Temple and Lehmann bounds for a two-Yukawa nucleon–nucleon potential in the s wave

In the continuum in three dimensions, H = −41.5∇² + V(r), in MeV and fm, with V(r) = (1400e^(−3r) − 620e^(−1.5r))/r. Bound the lowest level E with ℓ = 0, using N-term polynomials in r times r e^(−0.25r) or in r² times r e^(−0.04r²) as reduced radial functions. Errors are relative to the binding energy.

Bounds are rounded outwards (lower ones down, upper ones up). Errors and the gap come from the printed numbers.

Temple's bound, E ≥ ⟨H⟩ − σ²/(ρ − ⟨H⟩) with σ² = ⟨H²⟩ − ⟨H⟩², follows from (H − E)(H − ρ) ≥ 0. It needs a ρ above ⟨H⟩ and no higher than the rest of this sector's spectrum. Bargmann's limit on the number of levels, ∫ r max(−V, 0) dr/41.5 ≈ 2.205, doesn't exclude a second one, but a validated node count does, so ρ = 0. For reference, node counting gives −2.517 < E < −2.516. The tables give the N-term Ritz upper bound, that state's variance and Temple bound, and Lehmann's lower bound. Brackets give errors from the middle of the node count's interval.

For u = r e^(−0.25r), Hu/u = 20.75/r − 2.59375 − 620e^(−1.5r)/r + 1400e^(−3r)/r. ⟨1/r⟩ = 1/4 = 0.25, ⟨e^(−1.5r)/r⟩ = 1/64 = 0.015625 and ⟨e^(−3r)/r⟩ = 1/196 ≈ 0.0051020408, so ⟨H⟩ ≈ 0.0491071. The square is 430.5625/r² − 107.640625/r + 6.7275390625 − 25730e^(−1.5r)/r² + 3216.25e^(−1.5r)/r + 442500e^(−3r)/r² − 7262.5e^(−3r)/r − 1736000e^(−4.5r)/r² + 1960000e^(−6r)/r², so ⟨H²⟩ ≈ 54 − 27 + 7 − 804 + 50 + 7902 − 37 − 21700 + 18846 ≈ 4291 and σ² ≈ 4291. As ⟨H⟩ isn't below ρ, there is no lower bound yet.
With u normalized and ru added, the matrices of 1, H and H² are S ≈ [[1, 6], [6, 48]], H ≈ [[0.0491071, −0.418367], [−0.418367, 30.4673]] and G ≈ [[4290.72, −142.841], [−142.841, 614.103]]. From the unrounded entries, Ritz's equation is λ² − 3.15374λ + 0.110094 ≈ 0.
N | Ritz | its σ² | its Temple bound | Lehmann
1 | 0.05 (102%) | 4290 | none | none
2 | 0.04 (102%) | 3330 | none | none
3 | −0.004901528 (99.8%) | 3372.6438826 | −688081 (2.73×10⁷%) | −682965 (2.71×10⁷%)
4 | −0.1234 (95%) | 2283 | −18501 (735000%) | −11679 (464000%)
6 | −0.37377 (85%) | 2306.151 | −6171 (245000%) | −766 (30300%)
8 | −0.8629 (66%) | 1751 | −2031 (80600%) | −123 (4790%)
At N = 8 (80 ms), the Ritz state's innermost 1% of probability carries 95% of σ², and its outermost 1% carries under 1%.

For u = r e^(−0.04r²), Hu/u = 9.96 − 0.2656r² − 620e^(−1.5r)/r + 1400e^(−3r)/r. ⟨r²⟩ = 75/4 = 18.75, ⟨e^(−1.5r)/r⟩ ≈ 0.019036195 and ⟨e^(−3r)/r⟩ ≈ 0.0053952416, so ⟨H⟩ ≈ 0.730897. The square is 99.2016 − 5.290752r² + 0.07054336r⁴ − 12350.4e^(−1.5r)/r + 329.344r e^(−1.5r) + 384400e^(−3r)/r² + 27888e^(−3r)/r − 743.68r e^(−3r) − 1736000e^(−4.5r)/r² + 1960000e^(−6r)/r², so ⟨H²⟩ ≈ 99 − 99 + 41 − 235 + 12 + 6432 + 150 − 2 − 19547 + 16608 ≈ 3459 and σ² ≈ 3458. As ⟨H⟩ isn't below ρ, there is no lower bound yet.
Adding r²u gives S ≈ [[1, 18.75], [18.75, 585.938]], H ≈ [[0.730897, 13.726], [13.726, 2031.73]] and G ≈ [[3458.85, 640.511], [640.511, 29235.5]]. From the unrounded entries, Ritz's equation is λ² − 8.29980λ + 5.53209 ≈ 0.
N | Ritz | its σ² | its Temple bound | Lehmann
1 | 0.74 (129%) | 3460 | none | none
2 | 0.74 (129%) | 3460 | none | none
3 | −0.2071225 (92%) | 4580.62766 | −22116 (879000%) | −21232 (844000%)
4 | −0.2190262 (91%) | 4971.78298 | −22700 (902000%) | −21155 (841000%)
6 | −0.45693 (82%) | 5718.584 | −12516 (497000%) | −10218 (406000%)
8 | −0.5178 (79%) | 5880 | −11357 (451000%) | −8484 (337000%)
At N = 8 (1.7 s), the Ritz state's innermost 1% of probability carries 98% of σ², and its outermost 1% carries under 1%.

With ρ = 0, the tables give at best −123 ≤ E ≤ −0.8629, a gap of 4850%.